A spin-4 Bose gas with collision energies 0, 2, 2, 1, 4: bounds for all particle numbers

N bosons of spin f = 4 share one spatial mode, so each has 9 states. With n_F the number of pairs of total spin F = 0, 2, 4, 6, 8,
H = 2 n₂ + 2 n₄ + n₆ + 4 n₈.
Bound the ground-state energy E_N for every N, and the energy per pair e = lim 2E_N/N².

Bounds are rounded outwards (lower ones down, upper ones up).

The energy per pair is linear in the fractions x_F of pairs with each F, and any condensate bounds it from above. In one Zeeman state the x_F are squared Clebsch–Gordan coefficients, and the energies are about 4 for |4⟩, 2.6 for |3⟩, 2.607 for |2⟩, 2.571 for |1⟩ and 2.337 for |0⟩. The lowest has x = (1/9, 100/693, 162/1001, 20/99, 490/1287). Among all superpositions of two Zeeman states, the following have the two lowest interior minima. The state √p |3⟩ + √(1 − p) |−3⟩ has at most (13/5) p² + (13/5) (1 − p)² + 2.5671 p(1 − p), which is at most 1.942 at p = 1/2. The state √p |2⟩ + √(1 − p) |−2⟩ has at most (1864/715) p² + (1864/715) (1 − p)² + 2.6207 p(1 − p), which is at most 1.959 at p = 1/2. Varying all 9 amplitudes gives e ≤ 1.887, with x ≈ (0.11111, 0, 0.22844, 0.40404, 0.25641).

For k = 1, …, 8, the rank-k multipole's square, N + 2 Σ R_k(F) n_F with the 6j symbol R_k(F) = 9{4 4 F; 4 4 k}, isn't negative. So G_k = Σ R_k(F) x_F ≥ −1/(N − 1), which tends to 0. Minimizing over the x_F under such conditions bounds e from below. Start from e ≥ 0 at x₀ = 1, and each time impose the violated one that gains most.
1. G₃ = (−770 x₀ − 167 x₂ + 365 x₄ − 119 x₆ + 196 x₈)/770 is −1 there. Imposing G₃ ≥ 0 gives e ≥ 1.245, at x₄ = 119/484 and x₆ = 365/484. In its place, G₁ (which was −1.0) would give 0.952, G₇ (which was −1.0) would give 0.949 and G₅ (which was −1.0) would give 0.703.
2. G₁ = (−20 x₀ − 17 x₂ − 10 x₄ + x₆ + 16 x₈)/20 is −0.0852 there. Imposing G₁ ≥ 0 gives e ≥ 1.426, at x₄ = 28/143, x₆ = 8/11 and x₈ = 1/13. In its place, G₂ (which was −0.42) would give 1.318.
3. G₂ = (1540 x₀ + 883 x₂ − 230 x₄ − 791 x₆ + 784 x₈)/1540 is −4/11 there. Imposing G₂ ≥ 0 gives e ≥ 1.886, at x₀ = 1/9, x₄ = 98/429, x₆ = 40/99 and x₈ = 10/39.
All 8 now hold. As Σ x_F = 1,
2 x₂ + 2 x₄ + x₆ + 4 x₈ = 2428/1287 + (376/195) G₃ + (2624/2145) G₁ + (148/117) G₂ + (11/13) x₂,
so for every N, (2428/1287) N(N − 1) − (5684/1287) N ≤ 2E_N ≤ 1.887 N(N − 1).

Before rounding, the two sides agree within 10⁻⁵, so no condensate beats the best one found by more than that, while the mean over all pair states is 109/45. Unrounded, the best condensate has G₁ ≈ 0, G₂ ≈ 0, G₃ ≈ 0, G₄ ≈ 0.23, G₅ ≈ 0, G₆ ≈ 0.28, G₇ ≈ 0, G₈ ≈ 0.14.

At finite N, the bounds on E_N are:
N | ≥ (same certificate) | ≥ (linear program at this N) | ≤ (diagonalization) | ≤ (condensate)
6 | 15.0 | 15.0 | 21.0 | 28.4
8 | 35.1 | 35.1 | 43.1 | 52.9
9 | 48.0 | 48.0 | 58.0 | 68.0
12 | 98.0 | 98.0 | 110.1 | 124.6
16 | 191.0 | 191.0 | 207.3 | 226.5